Rabi model: bounds on ⟨a†a⟩

A doublet (σz = ±1, σ₊ = σ₋† = |↑⟩⟨↓|) couples to an untruncated oscillator a. In units of a's quantum,
H = a†a + 0.5σz + 0.2(a + a†)(σ₊ + σ₋).
Enclose ⟨a†a⟩ in the lowest of the states that H connects to |0,↓⟩ (no quanta).

Bounds are rounded outwards (lower ones down, upper ones up), and pivots are rounded down. Widths come from the printed numbers.

aσ₊ annihilates |0,↓⟩, and a†σ₊ and a†σ₋ alternately generate |0,↓⟩, |1,↑⟩, |2,↓⟩, |3,↑⟩, |4,↓⟩, …. In this chain d(n) = ⟨n|H|n⟩ and β(n) = ⟨n−1|H|n⟩², counting sites from 0.
|2j,↓⟩: d(2j) = 2j − 0.5, β(2j) = 0.04(2j).
|2j+1,↑⟩: d(2j+1) = (2j+1) + 0.5 = 2j + 1.5, β(2j+1) = 0.04(2j+1).
Thus d = −0.5, 1.5, 1.5, 3.5, 3.5, 5.5, 5.5, 7.5, … and β = 0, 0.04, 0.08, 0.12, 0.16, 0.2, 0.24, 0.28, ….

The lowest state is a trial state for H + εa†a, whose lowest level therefore obeys E(ε) ≤ E(0) + ε⟨a†a⟩. So E(0) is needed from above, and E(±ε) from below. The state ψ = (50, −5, 1) has Σψ² = 2526 and Σdψ² = −1250 + 37.5 + 1.5 = −1211, and the links subtract 2(250√0.04 + 5√0.08) ≥ 102.82, so ⟨H⟩ ≤ (−1211 − 102.82)/2526 ≤ −0.5201. Its own value of a†a, (25 + 2)/2526 ≈ 0.0107, is no bound.

For ε = 0.05, d(2j) = 2.1j − 0.5 and d(2j+1) = 2.1j + 1.55. For any weight q > 0, a link can lower the energy by at most qψ(n)² + (β/q)ψ(n−1)², by a completed square. So H ≥ diag R, with R(n) = d(n) − q(n) − β(n+1)/q(n+1) and q(0) = 0. The weights q(2j) = 0.8(2j) and q(2j+1) = 0.8(2j+1) give
R(2j) = 2.1j − 0.5 − 0.8(2j) − 0.05 = 0.5j − 0.55,
R(2j+1) = 2.1j + 1.55 − 0.8(2j+1) − 0.05 = 0.5j + 0.7.
Beyond site 3, R(n) ≥ R(4) = 0.45 ≥ x = −0.5198, so there the pivots of H − x, eliminated inwards by p(n) = d(n) − x − β(n+1)/p(n+1), are at least q(n). From q(4) = 3.2, rounding down:
p(3): 4.1698 − 0.16/3.2 → 4.1198
p(2): 2.1198 − 0.12/4.1198 → 2.0906
p(1): 2.0698 − 0.08/2.0906 → 2.0315
p(0): 0.0198 − 0.04/2.0315 → 0.0001
All are positive, so E(0.05) ≥ −0.5198.

For ε = −0.05, d(2j) = 1.9j − 0.5 and d(2j+1) = 1.9j + 1.45. The same q gives R(2j) = 0.3j − 0.55 and R(2j+1) = 0.3j + 0.6. Beyond site 3, R(n) ≥ R(4) = 0.05 ≥ x = −0.5209, and from q(4) = 3.2:
p(3): 3.8709 − 0.16/3.2 → 3.8209
p(2): 1.9209 − 0.12/3.8209 → 1.8894
p(1): 1.9709 − 0.08/1.8894 → 1.9285
p(0): 0.0209 − 0.04/1.9285 → 0.0001
So E(−0.05) ≥ −0.5209.

Hence ⟨a†a⟩ ≥ (−0.5198 + 0.5201)/0.05 = 0.006 and ⟨a†a⟩ ≤ (−0.5201 + 0.5209)/0.05 = 0.016. With more digits in the energies, and ⟨a†a⟩ ≈ 0.0105 as the scale:
last site kept | ε | lower | upper | width/⟨a†a⟩
1 | ±0.1 | 0.004 | 0.016 | 1.1
1 | ±0.01 | −0.040 | 0.061 | 9.6
1 | ±0.001 | −0.49 | 0.51 | 95
3 | ±0.1 | 0.0099 | 0.0112 | 0.12
3 | ±0.01 | 0.01044 | 0.01058 | 0.013
3 | ±0.001 | 0.01042 | 0.01060 | 0.017
5 | ±0.1 | 0.0099 | 0.0112 | 0.12
5 | ±0.01 | 0.01045 | 0.01057 | 0.011
5 | ±0.001 | 0.010504 | 0.010517 | 0.0012

The curvature −E″(0) ≈ 0.012 adds about 0.012|ε| to the width at small ε, while errors in the energies are divided by |ε|. From the row with last site 5 and ε = ±0.001, 0.010504 ≤ ⟨a†a⟩ ≤ 0.010517.